Casimir bounds for Mn₄Cr₃ as a 7-site fragment of the triangular lattice

Sites 1, 2, 6, 7 are Mn²⁺ (s = 5/2); sites 3, 4, 5 are Cr³⁺ (s = 3/2). H = Σ J Sᵢ·Sⱼ over 10 bonds (model values, cm⁻¹):
J = 8 on 1–3, 2–4, 3–6, 4–7
J = 6 on 3–4, 4–5
J = 4 on 2–3, 3–7
J = 2 on 1–2, 6–7
Bound E₀, the lowest of its 82,944 energies, by splitting H into solvable pieces.

Bounds are rounded outwards (lower ones down, upper ones up). Gaps, the slack and its shares come from the printed numbers.

If H is a sum of pieces, E₀ is at least the sum of their lowest eigenvalues. S(A) sums the spins on the sites A, so S(A)² = Σ s(s+1) + 2Σ Sᵢ·Sⱼ. Two such spins of sizes a and b, coupled to c (written a ⊗ b → c), have S(A)·S(B) = [c(c+1) − a(a+1) − b(b+1)]/2. Images are under (1 6)(2 7).

Minimizing each bond, E₀ ≥ −2×2×(5/2)×(5/2 + 1) − 4×8×(3/2)×(5/2 + 1) − 2×4×(3/2)×(5/2 + 1) − 2×6×(3/2)×(3/2 + 1) = −290. That would need S₃·S(1,2,4,6,7) = −4×5.25 − 3.75 = −24.75, below its minimum −18.75.

A star is a site with some of its neighbours. A linear program shares the couplings among stars:
  6 S₄·S(2,3,5,7) ≥ −6×(3/2)×(8 + 1) = −81
  4 S₃·S(1,2,6) ≥ −4×(3/2)×(15/2 + 1) = −51; likewise S₃·S(1,6,7)
  2 S₂·S(1,4) ≥ −2×(5/2)×(4 + 1) = −25; likewise S₇·S(4,6)
Pairs in several pieces get their full J: 2×4 = 8 on 1–3; 6 + 2 = 8 on 2–4 (and pairs equivalent by symmetry). So E₀ ≥ −81 − 2×51 − 2×25 = −233. No weights do better: ⟨Sᵢ·Sⱼ⟩ = −8 on 1–2, 6–7; −4.5 on 1–3, 2–4, 3–6, 4–7; −3.75 on 2–3, 3–7; −2.25 on 3–4, 4–5 obeys all such inequalities at this energy. But it makes S(1,2,3)² = 21.25 + 2×(−8 − 4.5 − 3.75) = −11.25, below its minimum 0.75.

Adding triangles:
  2 S₄·S(2,3,5,7) ≥ −2×(3/2)×(8 + 1) = −27
  4 S₄·S(2,5,7) ≥ −4×(3/2)×(13/2 + 1) = −45
  S(1,2,3)² ≥ (1/2)×(3/2) = 0.75; likewise S(3,6,7)²
  S(2,3,4)² ≥ (1/2)×(3/2) = 0.75; likewise S(3,4,7)²
  6 S₃·S(1,6) ≥ −6×(3/2)×(5 + 1) = −54
Pairs in several pieces get their full J: 6 + 2 = 8 on 1–3; 2×2 = 4 on 2–3; 4 + 2×2 = 8 on 2–4; 3×2 = 6 on 3–4; 4 + 2 = 6 on 4–5 (and pairs equivalent by symmetry). Subtract the squares' s(s+1) terms, 6×3.75 + 6×8.75 = 75. So E₀ ≥ −27 − 45 + 2×0.75 + 2×0.75 − 54 − 75 = −198. Bicliques such as S(1,4)·S(2,3) gain nothing.

S(A)², S(B)² and S(A)·S(B) commute, so mixed pieces are solvable too, bonded or not:
  6 S₄·S(2,3,5,7) + (9/16) S(2,3,5,7)² is least at 3/2 ⊗ 8 → 13/2: 6×(−27/2) + (9/16)×72 = −81/2
  −S₁·S(4,6,7) + (1/2) S(4,6,7)² is least at 5/2 ⊗ 5/2 → 5: −(25/4) + (1/2)×(35/4) = −15/8 [2 images]
  (34/13) S₃·S(1,2,6) + (1/2) S(1,2,6)² is least at 3/2 ⊗ 7/2 → 2: (34/13)×(−27/4) + (1/2)×(63/4) = −1017/104 [2 images]
  −(9/8) S₅·S(2,3,7) + (27/208) S(2,3,7)² is least at 3/2 ⊗ 13/2 → 8: −(9/8)×(39/4) + (27/208)×(195/4) = −297/64
  (36/13) S₃·S(1,6) ≥ −(36/13)×(3/2)×(5 + 1) = −324/13
  S₄·S(2,7) − (9/13) S(2,7)² is least at 3/2 ⊗ 5 → 7/2: (−9) − (9/13)×30 = −387/13
Pairs in several pieces get their full J: 2×1 = 2 on 1–2; 36/13 + 2×34/13 = 8 on 1–3; 1 − 1 = 0 on 1–4, 1–7; 2×1 − 2×1 = 0 on 1–6; 34/13 + 9/8 + 27/104 = 4 on 2–3; 6 + 2×1 = 8 on 2–4; 9/8 − 9/8 = 0 on 2–5, 3–5; 9/8 + 27/104 − 18/13 = 0 on 2–7 (and pairs equivalent by symmetry). Subtract the squares' s(s+1) terms, (469/208)×(15/4) + 5×(35/4) = 43435/832. So E₀ ≥ −81/2 − 2×15/8 − 2×1017/104 − 297/64 − 324/13 − 387/13 − 43435/832 = −4559/26.

Any state's mean energy bounds E₀ from above. A collinear state with 2, 3, 5, 7 down frustrates 2–3, 3–7 and gives −4×30 − 2×13.5 − 2×12.5 + 2×15 = −142. In a coupled state Sᵢ acts as gᵢS(A) (projection theorem), with g = 1 at first. Joining A to B adds the energy K times the product S(A)·S(B), where K = Σ J gᵢgⱼ over the bonds between them:
  Align S(1,6) to 5: g = 1/2.
  Align S(2,5,7) to 13/2: g = 3/13 for s = 3/2 and 5/13 for s = 5/2.
  S(1,6) with S₃, 5 ⊗ 3/2 → 7/2: product (15.75 − 30 − 3.75)/2 = −9, K = 2×8×(1/2) = 8, energy −72; g scales by (30 − 9)/15.75 = 4/3 and −1/3.
  S(1,3,6) with S₄, 7/2 ⊗ 3/2 → 5: product (30 − 15.75 − 3.75)/2 = 5.25, K = 6×(−1/3) = −2, energy −10.5; g scales by (15.75 + 5.25)/30 = 7/10 and 3/10.
  S(1,3,4,6) with S(2,5,7), 5 ⊗ 13/2 → 3/2: product (3.75 − 30 − 48.75)/2 = −37.5, K = 2×2×(5/13)×(7/15) + 2×4×(−7/30)×(5/13) + 2×8×(3/10)×(5/13) + 6×(3/13)×(3/10) = 147/65, energy −2205/26.
So E₀ ≤ −72 − 10.5 − 2205/26 = −2175/13, with S = 3/2.

method | certified E₀ | relative gap to −169.24
10 bonds | ≥ −290.00 | 71%
+ 47 stars | ≥ −233.00 | 38%
+ 4 triangles | ≥ −198.00 | 17%
+ 3 bicliques | ≥ −198.00 | 17%
8 pieces as above | ≥ −175.35 | 3.6%
best mixed pieces found (<0.1 s) | ≥ −174.69 | 3.2%
SDP, ⟨O†O⟩ ≥ 0 for O linear in the spins (13 moments, <0.1 s) | ≥ −217.84 | 29%
SDP, O quadratic (140 moments, <0.1 s) | ≥ −169.49 | 0.15%
collinear | ≤ −142.00 | 16%
coupled | ≤ −167.30 | 1.1%
diagonalization (blocks ≤ 1224, 2 s) | −169.25 to −169.24 | 0

Uncertified ⟨Sᵢ·Sⱼ⟩, averaged over images, in the ground state (coupled state in brackets): −7.06 (−6.73) on 1–2, −4.42 (−4.50) on 1–3, 3.18 (3.37) on 2–3, −4.32 (−4.33) on 2–4, −1.94 (−1.75) on 3–4, −2.50 (−2.60) on 4–5. The last split's slack, −169.24 + 175.35 = 6.11, divides among its pieces by how far their means in that state (from unrounded correlations) exceed their minima:
piece | mean | minimum | share with images
−S₁·S(4,6,7) + 0.5 S(4,6,7)² | −0.75 | −1.875 | 37%
(34/13) S₃·S(1,2,6) + 0.5 S(1,2,6)² | −8.75 | −1017/104 | 34%
6 S₄·S(2,3,5,7) + 0.5625 S(2,3,5,7)² | −39.78 | −40.5 | 12%
S₄·S(2,7) − (9/13) S(2,7)² | −29.16 | −387/13 | 10%
(36/13) S₃·S(1,6) | −24.50 | −324/13 | 7%
−1.125 S₅·S(2,3,7) + (27/208) S(2,3,7)² | −4.596 | −297/64 | 1%
Rounding makes the shares total 101%.

Diagonalization finds S = 3/2 for the ground state. It puts other total spins, led by 5/2, above −168.47, so at least 0.77 cm⁻¹ higher.